Cluster expansion of a lattice gas on the honeycomb lattice: how to share the energy among clusters

The infinite honeycomb lattice consists of the integer points (x, y) with x − y not divisible by 3, with metric R² = x² + xy + y². Each site has an occupation n = 0 or 1, and H = Σ V nᵢnⱼ + Σ W nᵢnⱼnₖ − Σ μ nᵢ, counting each pair once, with couplings labelled by symmetry class. W₁ acts on every image of the triangle (1,0), (2,0), (0,1) (3 per site). W₂ acts on every image of the right triangle (−1,0), (1,0), (0,1) (6 per site).

class | R² | example | pairs per site
1 | 1 | (1,0) to (0,1) | 3/2
3 | 4 | (−1,0) to (1,0) | 3/2

Bound the ground-state energy per site, E₀, for (V₁, V₃, W₁, W₂, μ) = (20, −8, 1, −2, 20), (5, −1, −1, 1, 14) and (5, 1, −1, 1, 23).

Lower bounds given as decimals are rounded down. Gaps come from the printed bounds.

With spatial averages θ = ⟨n⟩, P = ⟨nᵢnⱼ⟩ and T = ⟨nᵢnⱼnₖ⟩, the energy per site is E = (3/2)V₁P₁ + (3/2)V₃P₃ + 3W₁T₁ + 6W₂T₂ − μθ. If a cluster's energy ε averages to E over its symmetry images, then E₀ ≥ min ε. Equal shares divide each coefficient by the number of such terms in the cluster. Optimized shares, from a linear program, move weight between terms that are congruent under the lattice's symmetries. Consistent marginals also allow differences of congruent products that are not in H, which average to zero too. Every bound is checked exactly on all states. The clusters need not be nested, and a site's letter also stands for its value.

sites | cluster | terms in θ, P₁, P₃, T₁, T₂ | states up to symmetry
6 | a (1,0), b (2,0), c (0,1), d (2,1), e (0,2), f (1,2) | 6, 6, 3, 6, 12 | 13
7 | a (3,−2), b (1,−1), c (−1,0), d (1,0), e (2,0), f (0,1), g (1,2) | 7, 3, 3, 3, 6 | 40
8 | a (1,0), b (2,0), c (−1,1), d (0,1), e (2,1), f (3,1), g (0,2), k (1,2) | 8, 8, 3, 10, 12 | 88
10 | a (0,−1), b (1,−1), c (−1,0), d (1,0), e (2,0), f (−1,1), g (0,1), k (2,1), l (0,2), m (1,2) | 10, 11, 6, 14, 24 | 288
12 | a (0,−2), b (2,−2), c (0,−1), d (1,−1), e (−2,0), f (−1,0), g (1,0), k (2,0), l (−1,1), m (0,1), o (−2,2), p (0,2) | 12, 12, 9, 18, 24 | 430

The 7-site cluster can be checked by hand. The table below lists its states up to symmetry, with their sums of the terms in θ, P₁, P₃, T₁, T₂, and their energies.
For (20, −8, 1, −2, 20), equal shares for (θ, P₁, P₃, T₁, T₂) are (−20/7, 10, −4, 1, −2), which gives ε₁ ≥ −164/7. Adding (143/28)(a + c + g) − (29/7)(b + e + f) − (81/28)d − (9/8)(ab + ae + bc + cf + eg + fg) + (9/4)(be + bf + ef), which averages to 0, gives ε₁′ ≥ −57/4.
For (5, −1, −1, 1, 14), equal shares are (−2, 5/2, −1/2, −1, 1), which gives ε₂ ≥ −12. Adding (71/30)(a + c + g) − (23/30)(b + e + f) − (24/5)d − (17/30)(ab + ae + bc + cf + eg + fg) + (17/15)(be + bf + ef), which averages to 0, gives ε₂′ ≥ −36/5.
For (5, 1, −1, 1, 23), equal shares are (−23/7, 5/2, 1/2, −1, 1), which gives ε₃ ≥ −138/7. Adding (103/42)(a + c + g) + (5/42)(b + e + f) − (54/7)d − (2/3)(ab + ae + bc + cf + eg + fg) + (4/3)(be + bf + ef), which averages to 0, gives ε₃′ ≥ −12.

abcdefg | sums of its terms | 7ε₁ | 8ε₁′ | 2ε₂ | 30ε₂′ | 14ε₃ | 6ε₃′
0000000 | 0, 0, 0, 0, 0 | 0 | 0 | 0 | 0 | 0 | 0
0000001 | 1, 0, 0, 0, 0 | −20 | 18 | −4 | 11 | −46 | −5
0000010 | 1, 0, 0, 0, 0 | −20 | −56 | −4 | −83 | −46 | −19
0000011 | 2, 0, 0, 0, 0 | −40 | −47 | −8 | −89 | −92 | −28
0000110 | 2, 0, 0, 0, 0 | −40 | −94 | −8 | −132 | −92 | −30
0000111 | 3, 0, 0, 0, 0 | −60 | −94 | −12 | −155 | −138 | −43
0001000 | 1, 0, 0, 0, 0 | −20 | −46 | −4 | −204 | −46 | −66
0001001 | 2, 0, 1, 0, 0 | −68 | −60 | −9 | −208 | −85 | −68
0001010 | 2, 1, 0, 0, 0 | 30 | −22 | −3 | −212 | −57 | −70
0001011 | 3, 1, 1, 0, 1 | −32 | −61 | −6 | −203 | −82 | −70
0001110 | 3, 2, 0, 1, 0 | 87 | 28 | −4 | −216 | −82 | −72
0001111 | 4, 2, 1, 1, 2 | 11 | −36 | −5 | −194 | −93 | −70
0010001 | 2, 0, 0, 0, 0 | −40 | 36 | −8 | 22 | −92 | −10
0010011 | 3, 0, 0, 0, 0 | −60 | −38 | −12 | −95 | −138 | −37
0010100 | 2, 0, 0, 0, 0 | −40 | −38 | −8 | −72 | −92 | −24
0010101 | 3, 0, 0, 0, 0 | −60 | −29 | −12 | −78 | −138 | −33
0010110 | 3, 0, 0, 0, 0 | −60 | −85 | −12 | −138 | −138 | −39
0010111 | 4, 0, 0, 0, 0 | −80 | −85 | −16 | −161 | −184 | −52
0011001 | 3, 0, 2, 0, 0 | −116 | −74 | −14 | −212 | −124 | −70
0011011 | 4, 1, 2, 0, 2 | −94 | −100 | −9 | −194 | −107 | −70
0011100 | 3, 1, 1, 0, 0 | −18 | −36 | −8 | −216 | −96 | −72
0011101 | 4, 1, 2, 0, 1 | −80 | −75 | −11 | −207 | −121 | −72
0011110 | 4, 2, 1, 1, 1 | 25 | −11 | −7 | −207 | −107 | −72
0011111 | 5, 2, 2, 1, 3 | −51 | −75 | −8 | −185 | −118 | −70
0100110 | 3, 0, 0, 0, 0 | −60 | −114 | −12 | −147 | −138 | −33
0100111 | 4, 0, 0, 0, 0 | −80 | −114 | −16 | −170 | −184 | −46
0101110 | 4, 3, 0, 3, 0 | 151 | 104 | −7 | −216 | −121 | −72
0101111 | 5, 3, 1, 3, 2 | 75 | 40 | −8 | −194 | −132 | −70
0110101 | 4, 0, 0, 0, 0 | −80 | −76 | −16 | −144 | −184 | −48
0110111 | 5, 0, 0, 0, 0 | −100 | −114 | −20 | −193 | −230 | −59
0111101 | 5, 2, 2, 1, 2 | −37 | −50 | −10 | −198 | −132 | −72
0111111 | 6, 3, 2, 3, 4 | −1 | −24 | −9 | −172 | −143 | −68
1010001 | 3, 0, 0, 0, 0 | −60 | 54 | −12 | 33 | −138 | −15
1010011 | 4, 0, 0, 0, 0 | −80 | −20 | −16 | −84 | −184 | −42
1010111 | 5, 0, 0, 0, 0 | −100 | −76 | −20 | −167 | −230 | −61
1011001 | 4, 0, 3, 0, 0 | −164 | −88 | −19 | −216 | −163 | −72
1011011 | 5, 1, 3, 0, 2 | −142 | −114 | −14 | −198 | −146 | −72
1011111 | 6, 2, 3, 1, 4 | −113 | −114 | −11 | −176 | −143 | −70
1110111 | 6, 0, 0, 0, 0 | −120 | −114 | −24 | −216 | −276 | −72
1111111 | 7, 3, 3, 3, 6 | −77 | −88 | −10 | −150 | −154 | −66

For (20, −8, 1, −2, 20), take vacancies only at (0,1), (2,1), with periods (2,2), (−2,4) (8-site 2×2 cell). Its moments (θ, P₁, P₃, T₁, T₂) are (3/4, 1/2, 3/4, 1/4, 1/2), so E₀ ≤ −57/4. The table gives a lowest state of each cluster under equal shares, and its lower bounds. Gaps, in brackets, are relative to the ordering energy (a uniformly random configuration’s energy minus this one’s), −53/8 + 57/4 = 61/8. An entry “same” repeats the bound to its left.

sites | lowest state | equal | optimized | marginals
6 | 011110 | −46/3 (14%) | same | same
7 | 1011001 | −164/7 (120%) | −16 (23%) | −57/4
8 | 11100111 | −39/2 (69%) | −57/4 | same
10 | 1011001101 | −174/11 (21%) | −57/4 | same
12 | 110011110011 | −59/3 (71%) | −57/4 | same

So E₀ = −57/4. On 7 sites equal shares pick 1011001, which, averaged over the cluster's symmetries, gives ⟨b⟩ = 0 but ⟨a⟩ = 1, although these are congruent. On 7 sites optimized shares still allow 0100110 (1/2) and 1011001 (1/2), which give ⟨be⟩ = 1/2 but ⟨ab⟩ = 0.

For (5, −1, −1, 1, 14), take particles only where x − y ≡ 1 mod 3 (2-site cell). Its moments are (1/2, 0, 0, 0, 0), so E₀ ≤ −7. Gaps, in brackets, are relative to the ordering energy, −41/8 + 7 = 15/8.

sites | lowest state | equal | optimized | marginals
6 | 011001 | −7 | same | same
7 | 1110111 | −12 (267%) | −25/3 (71%) | −36/5 (11%)
8 | 01100111 | −125/16 (43%) | −7 | same
10 | 1110110111 | −7.467 (25%) | −7 | same
12 | 110011110011 | −33/4 (67%) | −7 | same

So E₀ = −7. On 7 sites equal shares pick 1110111, which gives ⟨d⟩ = 0 but ⟨a⟩ = 1.

For (5, 1, −1, 1, 23), take vacancies only at (1,0), (0,2), with periods (3,0), (0,3) (6-site √3×√3 cell). Its moments are (2/3, 1/3, 1/3, 1/6, 1/6), so E₀ ≤ −71/6. Gaps, in brackets, are relative to the ordering energy, −71/8 + 71/6 = 71/24.

sites | lowest state | equal | optimized | marginals
6 | 011011 | −71/6 | same | same
7 | 1110111 | −138/7 (266%) | −40/3 (51%) | −12 (5.6%)
8 | 01110111 | −1083/80 (58%) | −71/6 | same
10 | 1110110111 | −13.667 (62%) | −71/6 | same
12 | 110111010111 | −103/8 (35%) | −71/6 | same

So E₀ = −71/6.

The linear programs for the two largest clusters took 0.1 s on 10 sites and 0.2 s on 12 sites.